Rydberg blockade on an 18-site patch of the honeycomb lattice, at detuning Δ = 1.5

18 atoms sit on a triangular grid of spacing 1 (dots are empty):
   1   2   .   .
 3   .   4   .
   5   6   .   .
 7   .   8   9
  10  11   .  12
 .   .  13  14
   .  15   .  16
 .   .  17  18
A radius of 1.3 blockades 21 pairs: 1–2, 1–3, 2–4, 3–5, 4–6, 5–6, 5–7, 6–8, 7–10, 8–9, 8–11, 9–12, 10–11, 11–13, 12–14, 13–14, 13–15, 14–16, 15–17, 16–18, 17–18. No such pair may be doubly excited. In units of half the Rabi frequency, H = −Σ σˣᵢ − Δk on the allowed configurations, where k counts excited atoms and Δ = 1.5. Bound the lowest energy E₀.

Bounds, including those on Hψ/ψ, ⟨k⟩ and the cliques' levels, are rounded outwards (lower ones down, upper ones up). Widths come from the printed bounds.

Keeping the blockade only inside the cliques {1,3}, {2,4}, {5,7}, {6,8}, {9,12}, {10,11}, {13,14}, {15,17}, {16,18} enlarges the space, which can only lower the energy. Each clique is then a superatom whose drive grows as √size, with lowest level −(1.5 + √(2.25 + 4×2))/2 > −2.351, so E₀ ≥ −9×2.351 = −21.159.

Off-diagonal elements are ≤ 0, so E₀ ≥ min Hψ/ψ for any ψ > 0 (Barta). The N(k) configurations with k excitations leave at most F(k) atoms free to be excited. Take ψ = 1.17ᵏ. Then Hψ/ψ (last column) is lowest for an excited set that leaves the most free:
k | N | such a set | its free atoms | F | −k/1.17 − 1.5k − 1.17F ≥
0 | 1 | {} | {1…18} | 18 | −21.06
1 | 18 | {1} | {4…18} | 15 | −19.91
2 | 132 | {1,4} | {5,7…18} | 13 | −19.92
3 | 510 | {1,4,5} | {8…18} | 11 | −19.94
4 | 1120 | {1,4,5,10} | {8,9,12…18} | 9 | −19.95
5 | 1404 | {1,4,5,8,10} | {12…18} | 7 | −19.97
6 | 957 | {1,4,5,8,10,12} | {13,15,16,17,18} | 5 | −19.98
7 | 320 | {1,4,5,8,10,12,13} | {16,17,18} | 3 | −20
8 | 45 | {1,4,5,8,10,12,13,16} | {17} | 1 | −20.01
9 | 2 | {1,4,5,8,10,12,13,16,17} | {} | 0 | −21.2
So this ψ gives E₀ ≥ −21.20. From above, ψ = 1.4ᵏ weights the rows by N×1.96ᵏ ≈ 1, 35.3, 507, 3840, 16,529, 40,611, 54,256, 35,558, 9801, 854. The unrounded weights give ⟨k⟩ ≥ 5.816, so E₀ ≤ −(1.5 + 2/1.4)⟨k⟩ ≤ −17.03.

Now let ψ be any function of k. Barta gives E₀ ≥ −20.02 if every ratio r(k) = ψ(k+1)/ψ(k) has F(k)r(k) ≤ 20.02 − 1.5k − k/r(k−1). Rounding each down:
  r(0) = 20.02/18 → 1.112
  r(1) = (20.02 − 1.5 − 1/1.112)/15 → 1.174
  r(2) = (20.02 − 3 − 2/1.174)/13 → 1.178
  r(3) = (20.02 − 4.5 − 3/1.178)/11 → 1.179
  r(4) = (20.02 − 6 − 4/1.179)/9 → 1.18
  r(5) = (20.02 − 7.5 − 5/1.18)/7 → 1.183
  r(6) = (20.02 − 9 − 6/1.183)/5 → 1.189
  r(7) = (20.02 − 10.5 − 7/1.189)/3 → 1.21
  r(8) = (20.02 − 12 − 8/1.21)/1 → 1.408
and finally 20.02 − 13.5 − 9/1.408 ≈ 0.13 ≥ 0. This is a tridiagonal eigenproblem with squared off-diagonals (k+1)F(k) = 18, 30, 39, 44, 45, 42, 35, 24, 9. Rayleigh's upper bound replaces F(k) by its mean (k+1)N(k+1)/N(k), giving 18, 2²×132/18 ≈ 29.3, 3²×510/132 ≈ 34.8, 4²×1120/510 ≈ 35.1, 5²×1404/1120 ≈ 31.3, 6²×957/1404 ≈ 24.5, 7²×320/957 ≈ 16.4, 8²×45/320 ≈ 9.00, 9²×2/45 ≈ 3.60.

Barta's and Rayleigh's bounds, each optimized separately, with parameters counted after symmetry and widths relative to the 4.6328 that driving provably gains below −13.5:
  ψ(k), from the two tridiagonal eigenvalues (9 parameters): [−20.0133, −17.1391], 62%
  a factor per excited atom (9 parameters): [−21.1571, −17.1867], 86%
  × a function of k (17 parameters): [−20.0127, −17.1969], 61%
  × a factor per free atom (26 parameters, 0.3 s): [−18.6016, −17.7848], 18%
  × pair factors at distance 2 in the blockade graph (35 parameters, 0.2 s): [−18.5208, −17.7977], 16%
  eigenvector (all 4509 configurations): [−18.1329, −18.1328]

Elsewhere ψ(k) gives [−3.92, −3.83] at Δ = −4, [−12.03, −10.44] at Δ = 0, [−23.31, −20.40] at Δ = 2 and [−180.46, −180.18] at Δ = 20. For large Δ the ends approach −9Δ − 9/Δ and −9Δ − 3.60/Δ.